Weighted Anderson clusters for a spin-1 Heisenberg branched chain with four sites and two pendant spins per cell

Each cell n ∈ ℤ has spins aₙ, bₙ, cₙ and dₙ of length 1 (ħ = 1), and

H = Σₙ [aₙ·bₙ + bₙ·cₙ + bₙ·bₙ₊₁ + cₙ·dₙ].

Bound the ground-state energy per cell, e, by sharing each coupling among its copies in a finite cluster, equally and then optimally.

Gaps and percentage ranges come from the printed, rounded bounds, and the ranges are rounded outwards (lower ends down, upper ends up).

If the translates of K add up to H, then e is at least K's lowest level. All bounds are verified and rounded outwards. On the consecutive sites b₁, c₁, d₁, a₂, b₂ (written b₁…b₂), equal shares give

K = a₂·b₂ + b₁·c₁ + b₁·b₂ + c₁·d₁.

The lowest sectors of K begin at −5.284 for total spin 0 (6 multiplets), −5.8302 for 1 (15), −4.405 for 2 (15) and −2.374 for 3 (10). So e ≥ −5.831.

On a₁…b₂, equal shares give

K = (1/2) (a₁·b₁ + a₂·b₂) + b₁·c₁ + b₁·b₂ + c₁·d₁.

The lowest sectors of K begin at −5.674 for total spin 0 (15 multiplets), −5.499 for 1 (36), −5.060 for 2 (40) and −4.113 for 3 (29). So e ≥ −5.674.

The lowest multiplet has ⟨a₁·b₁⟩ = −1.33 and ⟨a₂·b₂⟩ = −1.55. To first order, moving part of a positive coupling to a copy with a higher mean raises the level. Optimizing and rounding gives

K = a₁·b₁ + b₁·c₁ + b₁·b₂ + c₁·d₁.

The lowest sectors of K begin at −5.602 for total spin 0, −5.602 for 1, −5.602 for 2 and −4.890 for 3. So e ≥ −5.602. These shares leave a₂ out altogether.

Matrix-product states of bond dimension χ give e ≤ −4.885 (χ = 2), −5.096 (χ = 4), −5.183 (χ = 8), −5.206 (χ = 16), −5.211 (χ = 32) and −5.213 (χ = 48). For 5 of the 10 clusters tried, picked by their results, the table has the lower bound with equal shares, that level's total spin, and the bound with optimized shares. A gap is the distance to −5.213 as a fraction of |e| ≈ 5.213.

cluster | spins | states | equal shares | total spin | gap | optimized | gap | time
b₁…b₂ | 5 | 243 | −5.831 | 1 | 12% | −5.831 | 12% | 0.02 s
a₁…b₂ | 6 | 729 | −5.674 | 0 | 8.8% | −5.602 | 7.5% | 0.04 s
a₁…c₂ | 7 | 2187 | −5.630 | 1 | 8.0% | −5.561 | 6.7% | 0.09 s
a₁…d₂ | 8 | 6561 | −5.539 | 0 | 6.3% | −5.539 | 6.3% | 0.07 s
b₁…b₃ | 9 | 19683 | −5.509 | 1 | 5.7% | −5.366 | 2.9% | 1 s

So −5.366 ≤ e ≤ −5.213. The lower bound comes from the row b₁…b₃, whose shares are listed below. On a₁…c₂ optimizing gains 0.069. With the rest kept equal, reweighting aₙ·bₙ alone recovers 30% of the unrounded gain; bₙ·cₙ alone, 98% (separate gains need not add up).

On b₁…b₃, the rounded shares below, listed from left to right, prove e ≥ −5.366. At the optimum, some state of the lowest level gives all copies of a term one mean. The means are uncertified.

term | copies' means at equal shares | new shares | common mean at the optimum | trial state
aₙ·bₙ | −1.37, −1.76 | 0.95, 0.05 | −1.472 | −1.453
bₙ·cₙ | −1.34, −1.01 | 0.14, 0.86 | −1.081 | −1.051
bₙ·bₙ₊₁ | −1.17, −1.01 | 0.51, 0.49 | −1.085 | −0.971
cₙ·dₙ | −1.60, −1.76 | 0.19, 0.81 | −1.727 | −1.738

The classical energy is −4, so fluctuations deepen it by 30.3 to 34.2%. Linear spin-wave theory gives −5.0776, above [−5.366, −5.213].

With coupling J on cₙ·dₙ, the cluster a₁…b₂ has these rounded best shares. The upper bounds use χ ≤ 16.

J | equal-share bound | shares of aₙ·bₙ | e ≥ | e ≤
0.25 | −4.471 | 1, 0 | −4.360 | −4.003
0.5 | −4.850 | 1, 0 | −4.754 | −4.375
1.5 | −6.553 | 1, 0 | −6.499 | −6.096
2 | −7.466 | 1, 0 | −7.424 | −7.019